Building the Kantorovich potential of three electrons on 11 sites of a square lattice

A finite lattice model has three electrons, at most two per site. The sites are A (1,0), B (0,1), C (2,1), D (0,2), E (1,2), F (2,2), G (3,2), H (1,3), J (2,3), K (3,3), L (2,4):

    A
  B   C
  D E F G
    H J K
      L

The Coulomb pair energy 120/r is rounded to w = 120, 85, 60, 54, 42, 40, 38, 33, 29 at squared distances r² = 1, 2, 4, 5, 8, 9, 10, 13, 17. A pair on one site has w = 180. The mean occupations are ρ = A 0.2, B 0.2, C 0.2, D 0.4, E 0.2, F 0.2, G 0.2, H 0.4, J 0.2, K 0.2, L 0.6. A plan is a mixture of configurations (lists of occupied sites) with these means, and V is the least mean repulsion of any plan. No quantum state with these occupations has less.

The pair energies are
    A   B   C   D   E   F   G   H   J   K   L
A 180  85  85  54  60  54  42  40  38  33  29
B     180  60 120  85  54  38  54  42  33  33
C         180  54  85 120  85  54  60  54  40
D             180 120  60  40  85  54  38  42
E                 180 120  60 120  85  54  54
F                     180 120  85 120  85  60
G                         180  54  85 120  54
H                             180 120  60  85
J                                 180 120 120
K                                     180  85
L                                         180

Given any potential u on the sites, call a configuration's repulsion minus its sum of u its net energy. If c is the lowest of the 275 net energies, averaging gives V ≥ c + Σ u_i ρ_i. Start from the Hartree potential Σ_j w_ij ρ_j, rounded: u = A 170, B 205, C 213, D 239, E 274, F 265, G 216, H 274, J 288, K 226, L 254. The lowest is DFL, with c = 162 − 239 − 265 − 254 = −596, so V ≥ −596 + 729 = 133.

If every lowest configuration has at most k electrons in a set S, but ρ(S) > k, raising u on S by δ gains δ(ρ(S) − k), until a fuller configuration ties. Each step scans many sets for an S with a large gain. It lists the configurations that are lowest, then one that ties with them soonest and its present net energy.
1. S = ABCEH has ρ = 1.2 but gets none from DFL. CEL has 2 there, at 179 − 213 − 274 − 254 = −562, so δ = 34/2 = 17. Now u = (187, 222, 230, 239, 291, 265, 216, 291, 288, 226, 254), c = −596, V ≥ 153.4.
2. S = ADGHJKL has ρ = 2.2 but gets at most 2 from CEL, CHL, DFL. AHL has 3 there, at 154 − 187 − 291 − 254 = −578, so δ = 18. Now u = (205, 222, 230, 257, 291, 265, 234, 309, 306, 244, 272), c = −632, V ≥ 157.
3. S = ABCDEGJK has ρ = 1.8 but gets 1 from AHL, CHL, DFL. EGL has 2 there, at 168 − 291 − 234 − 272 = −629, so δ = 3. Now u = (208, 225, 233, 260, 294, 265, 237, 309, 309, 247, 272), c = −635, V ≥ 159.4.
4. S = BJ has ρ = 0.4 but gets none from AHL, CHL, DFL, EGL. BHK has 1 there, at 147 − 225 − 309 − 247 = −634, so δ = 1. Now u = (208, 226, 233, 260, 294, 265, 237, 309, 310, 247, 272), c = −635, V ≥ 159.8.

The lowest configurations can now be mixed into ρ, and such a plan attains the bound:
probability | configuration | repulsion | sum of u
0.2 | AHL | 40 + 29 + 85 = 154 | 789
0.2 | BHK | 54 + 33 + 60 = 147 | 782
0.2 | CDJ | 54 + 60 + 54 = 168 | 803
0.2 | DFL | 60 + 42 + 60 = 162 | 797
0.2 | EGL | 60 + 54 + 54 = 168 | 803
Hence V = 0.2·154 + 0.2·147 + 0.2·168 + 0.2·162 + 0.2·168 = 159.8, which is 204.72 below the mean field, ½Σ_ij w_ij ρ_i ρ_j = 364.52. Relative to that 204.72, the gap was 13% initially, 3.1% after step 1, 1.4% after step 2 and 0.20% after step 3.

A state with this density exceeds V by its mean net energy above c. The next configurations are DGL (2 above), DHK (2 above), ADJ (3 above), AEL (4 above), AHK (4 above) and AEJ (6 above), which ties with four others. So any state with this density, quantum or classical, whose repulsion is at most 160 has at least 90% of its probability on the seven lowest ones.